Exactly solvable pieces for the SU(3) Heisenberg model on the rhombus-decorated trellis lattice, J = (1, 1/2, 1/3)

SU(3) spins, each with three colours, sit on the infinite trellis lattice with every bond replaced by two paths of two bonds. Its 2D cell has twelve sites (A1, A2, B1 to B4, C1 to C4, D1, D2), and B1(1,0) is B1 shifted by (1,0) cells. Each cell's 20 bonds form three symmetry classes:
class 1, J₁ = 1: A1–B1, A1–B1(1,0), A1–B2, A1–B2(−1,0), A2–B3, A2–B3(1,0), A2–B4, A2–B4(1,0) (making one-dimensional strands)
class 2, J₂ = 1/2: A1–C1, A1–C2, A1–C3, A1–C4(1,0), A2–C1(−1,0), A2–C2, A2–C3, A2–C4 (making one-dimensional strands)
class 3, J₃ = 1/3: A1–D1(0,1), A1–D2(0,1), A2–D1, A2–D2 (making squares)
H = Σ J Pᵢⱼ counts each bond once, and Pᵢⱼ swaps two sites' colours. Bound the ground-state energy per site, e.

Decimal bounds are rounded outwards (lower ones down, upper ones up). Gaps and percentages come from the printed numbers.

Let pₖ be the mean of ⟨P⟩ over class k. The classes have 2/3, 2/3 and 1/3 bonds per site, so e = (2/3)p₁ + (1/3)p₂ + (1/9)p₃. An operator inequality on a small piece, averaged over its symmetry copies, constrains p₁, p₂ and p₃ in any state. Minimizing e under such constraints gives a lower bound. A piece's sites are numbered as listed. The sum C of all swaps within a set equals Σ (column − row) over the boxes of its Young diagram, which has at most three rows, and subsets' diagrams combine by the Littlewood–Richardson rule. Diagrams are given by row lengths, in the order of the C terms.

Single bonds allow −1 ≤ p₁, p₂, p₃ ≤ 1, so e ≥ −10/9, with the optimum p = (−1, −1, −1).

Stars.
(a) On the four-arm star {A1, B1, B2, B1(1,0), B2(−1,0)}, P₁₂+P₁₃+P₁₄+P₁₅ = C(1…5) − C(2…5) has minimum −2, at [2,2,1] [2,2] (C = −2, 0) and [3,1,1] [3,1] (C = 0, 2), and next −1, at [4,1] [4] (C = 5, 6). Its four bonds of class 1 give 4p₁ ≥ −2, which the last optimum's −4 violates.
(b) On the six-arm star {A1, B1, B2, B1(1,0), B2(−1,0), D1(0,1), D2(0,1)}, P₁₂+P₁₃+P₁₄+P₁₅+P₁₆+P₁₇ = C(1…7) − C(2…7) has minimum −2, at [3,3,1] [3,3] (C = 1, 3), [4,2,1] [4,2] (C = 3, 5) and [5,1,1] [5,1] (C = 7, 9), and next −1. Its bonds 1–2, 1–3, 1–4, 1–5 (class 1) and 1–6, 1–7 (class 3) give 4p₁ + 2p₃ ≥ −2, which the last optimum's −6 violates.
(c) On the eight-arm star {A1, B1, B2, C1, C2, C3, B1(1,0), B2(−1,0), C4(1,0)}, P₁₂+P₁₃+P₁₄+P₁₅+P₁₆+P₁₇+P₁₈+P₁₉ = C(1…9) − C(2…9) has minimum −2, at [4,4,1] [4,4] (C = 6, 8), [5,3,1] [5,3] (C = 8, 10), [6,2,1] [6,2] (C = 12, 14) and others, and next −1. Its bonds 1–2, 1–3, 1–7, 1–8 (class 1) and 1–4, 1–5, 1–6, 1–9 (class 2) give 4p₁ + 4p₂ ≥ −2, which the last optimum's −8 violates.
By (a), (b) and (c), e = (1/36)(4p₁) + (1/18)(4p₁ + 2p₃) + (1/12)(4p₁ + 4p₂) ≥ −1/18 − 1/9 − 1/6 = −1/3, now at p = (−1/2, 0, 0).

Complete multipartite pieces.
(d) On the square {A1, A2, C2, C3} (opposite corners first), P₁₃+P₁₄+P₂₃+P₂₄ = C(1…4) − C(3,4) − C(1,2) has minimum −2, at [2,1,1] [2] [1,1] (C = −2, 1, −1) and [2,2] [2] [2] (C = 0, 1, 1), up to swapping like groups of sites, and next 0, for example at [2,1,1] [1,1] [1,1] (C = −2, −1, −1). Its four bonds of class 2 give 4p₂ ≥ −2, which the last optimum's 0 satisfies.
They gain nothing, as p = (−1/2, 0, 0) still satisfies all 3 inequalities kept for these pieces. The others are 4p₁ ≥ −2, from equal weights on the square {A1, A1(1,0), B2, B1(1,0)} (opposite corners first); and 4p₃ ≥ −2, from equal weights on the square {A1, A2(0,1), D1(0,1), D2(0,1)} (opposite corners first).

Trial states give upper bounds.
A group of n sites, antisymmetrized in n colours, has P = −1 inside. Between groups of n and m sites with s colours in common, ⟨P⟩ = s/(nm).
Colour {A1, B2} with 1,2, {A2, B3} with 1,2, {B1} with 3, {B4} with 3, {C1} with 3, {C2} with 3, {C3} with 3, {C4} with 3, {D1} with 3 and {D2} with 3, and repeat in every cell. Then p₁ = (2 × (−1) + 4 × 0 + 2 × 1/2)/8 = −1/8, p₂ = 0 and p₃ = 0, so e ≤ −1/12 < −0.0833.
Random colours have e = 10/27, and the trial state gains 49/108 on that.

Each row keeps the pieces above it, except in the last column. Gaps run from the exact fractions above to the −1/12 of the trial state, relative to that gain.
pieces added | inequalities kept for these pieces (the strongest for each left side) | e ≥ | gap | e ≥ from these and single bonds
single bonds | 6 | −1.1112 | 227% | −1.1112
stars | 21 | −0.3334 | 55% | −0.3334
complete multipartite pieces | 3 | −0.3334 | 55% | −0.5556
The last column also rests on:
  for complete multipartite pieces, e = (1/12)(4p₂) + (1/6)(4p₁) + (1/36)(4p₃) ≥ −1/6 − 1/3 − 1/18 = −5/9
Of the inequalities kept in all rows together, 18 aren't printed above, as no bound in the table needs them.

So −0.3334 ≤ e ≤ −0.0833. The trial state leaves slack 3/2 in (a), 3/2 in (b) and 3/2 in (c). Multiplied by 1/36, 1/18 and 1/12, that is 17%, 33% and 50% of the gap of 1/4. With e ≤ −1/12, single bonds and the lettered inequalities force −0.500 ≤ p₁ ≤ 0.292; −0.500 ≤ p₂ ≤ 0.750.

Varying J₂ alone also uses:
  4p₁ + 4p₂ + 2p₃ ≥ −2, from equal weights on the ten-arm star {A1, B1, B2, C1, C2, C3, B1(1,0), B2(−1,0), C4(1,0), D1(0,1), D2(0,1)}
The bound is then a broken line:
J₂ | optimal p | e ≥
0 to 1 | (−1/2, 0, 0) | −1/3
1 to 2 | (0, −1/2, 0) | −(1/3)J₂